Weighted cluster bounds for the Falicov–Kimball model on the honeycomb lattice at n = 1

Spin-½ electrons move on an infinite two-dimensional lattice with sites A and B in each cell. Each cell's bonds, with the far end's cell offset in brackets, are A–B, B–A(1,0), B–A(0,1). Each site has three bonds.

  H = −Σ_bonds t↑ T↑_ij + Σ_sites (U/2) q_i²,

with T↑_ij = c†_i↑ c_j↑ + h.c. and q_i = n_i − 1. Here t↑ = 1 and U = 6. There is n = 1 electron per site, with any magnetization, and e is the ground-state energy per site. How well do clusters of 2 to 8 sites bound e from below?

Bounds are rounded outwards (lower ones down, upper ones up), and levels are rounded down unless marked “about”. Unless stated otherwise, gaps and percentages come from the printed numbers.

Single bonds. Sharing each site's terms equally among its bonds writes H as a sum of two-site operators h.
  3 per cell: h = −T↑_12 + (q_1² + q_2²). With N = 0 to 4 electrons the lowest levels are 2, 0, 1 − √2 ≥ −0.4143, 0 and 2.
A bond holds N = 2 on average, and that level lies on the levels' lower convex hull, so e ≥ 3/2 × [−0.4143] ≥ −0.6215.

Upper bounds come from trial states. Uncorrelated sites, filled at random so as to minimize just the on-site terms, have energy 0. A Hartree–Fock state (local spins up to 0.47, hardly any net spin, densities that differ by up to 0.12 on equivalent sites) gives e ≤ −0.22350. Separate strips holding 11/12 of the bonds, in matrix-product states of bond dimension 50, give e ≤ −0.19063. A gap is the distance from a lower bound to −0.22350, relative to the energy 0.22350 gained over the uncorrelated sites.

Anderson's clusters. Averaging a ground state over the lattice's symmetries keeps its energy and gives equivalent terms equal means. All sites are equivalent. So if a cluster operator h has the same total coefficient, for each type of term, as one cell of H − μ Σ q_i, then 2e = ⟨h⟩, which is at least the lowest level λ of h over all sectors of particle number and Sᶻ. Each bound has its own best μ, and a cluster's means refer to a mixture of the lowest states of h with the right density. The table gives the lower bound on e when each total is shared equally, and when the shares are optimized. Sites are named by position, so B10 is site B of cell (1,0).
row | sites | shape | bonds | largest sector | equal weights | optimized | gap | seconds
(a) | A00 B00 A01 | path | 2 | 9 | −0.45774 | −0.33712 | 51% | <0.1
(b) | A00 B00 A01 A10 | star | 3 | 36 | −0.39565 | −0.23206 | 3.8% | 0.1
(c) | A01 B01 A10 B10 A11 | path | 4 | 100 | −0.39179 | −0.32783 | 47% | 0.2
(d) | A00 B00 A01 B01 A10 | tree | 4 | 100 | −0.38170 | −0.23206 | 3.8% | 0.3
(e) | B00 A01 B01 A10 B10 A11 | 6-ring | 6 | 400 | −0.32515 | −0.32515 | 45% | 0.2
(f) | A01 B01 A02 B10 A11 B11 | tree | 5 | 400 | −0.36413 | −0.23206 | 3.8% | 0.8
(g) | A00 B00 A01 B01 A10 B10 A11 | 6-ring, one dangling site | 7 | 1225 | −0.32148 | −0.23206 | 3.8% | 4
(h) | A01 B01 A02 B02 B10 A11 B11 | tree | 6 | 1225 | −0.35894 | −0.23206 | 3.8% | 9
(i) | A01 B01 A02 B02 B10 A11 B11 A12 | 6-ring, two dangling sites | 8 | 4900 | −0.31908 | −0.23206 | 3.8% | 77
(j) | A01 B01 A02 A10 B10 A11 B11 A20 | tree | 7 | 4900 | −0.34977 | −0.23046 | 3.1% | 28
With equal weights (h) and (j) each lose to some smaller cluster. Optimized, (b) with 4 sites beats every equal-weight row. At equal size, optimized (f) beats (e) and (j) beats (i) despite having fewer bonds.

Number the sites as listed, from 1. Row (a) has bonds 12 23. Its optimized weights, at μ = 0, round to
  h = −3(T↑_12 + T↑_23)/2 + 6 q_2².
With 0, 1, 2, … electrons the lowest levels are about 6.00, −0.674, −0.674, −0.674, −0.674, −0.674, 6.00. The proved minimum gives e ≥ −0.67424/2 = −0.33712.

Row (b) has bonds 12 23 24. In its certificate, at μ = 0, h is the sum over rows of the coefficient times the average of the operators.
operators | equal share | mean at equal shares (uncertified) | optimized coefficient, rounded
q_i², total 6:
  q_1², q_3², q_4² | 3/4 | 0.06 | 0
  q_2² | 1/4 | 0.17 | 6
The terms that leave no choice add −3(T↑_12 + T↑_23 + T↑_24)/3.
The levels are about 6.00, −0.464, −0.464, −0.464, −0.464, −0.464, −0.464, −0.464, 6.00. The proved minimum gives e ≥ −0.46411/2 ≥ −0.23206. Equal weights let ⟨q_2²⟩ exceed ⟨q_1²⟩ by 0.11, and the optimum brings both to about 0.07.

Reweighting (b) gains 0.16359, or 95% of its gap at equal weights. By the unrounded bounds of separate runs, reweighting only q_i² gives over 99% of that gain and only q_i gives under 1%.

The gap 0.00856 of (b) splits among the terms of H by the difference of their uncertified means:
term | coefficient per site | mean in the bound | in the best trial state | part of the gap
T↑_ij | −1.5 | 0.28868 | 0.27051 | 0.0273
q_i² | 3 | 0.06699 | 0.06075 | −0.0187

Result: −0.23046 ≤ e ≤ −0.22350, a gap of 3.1%. The lower bound comes from row (j), by a separate certificate that is not shown.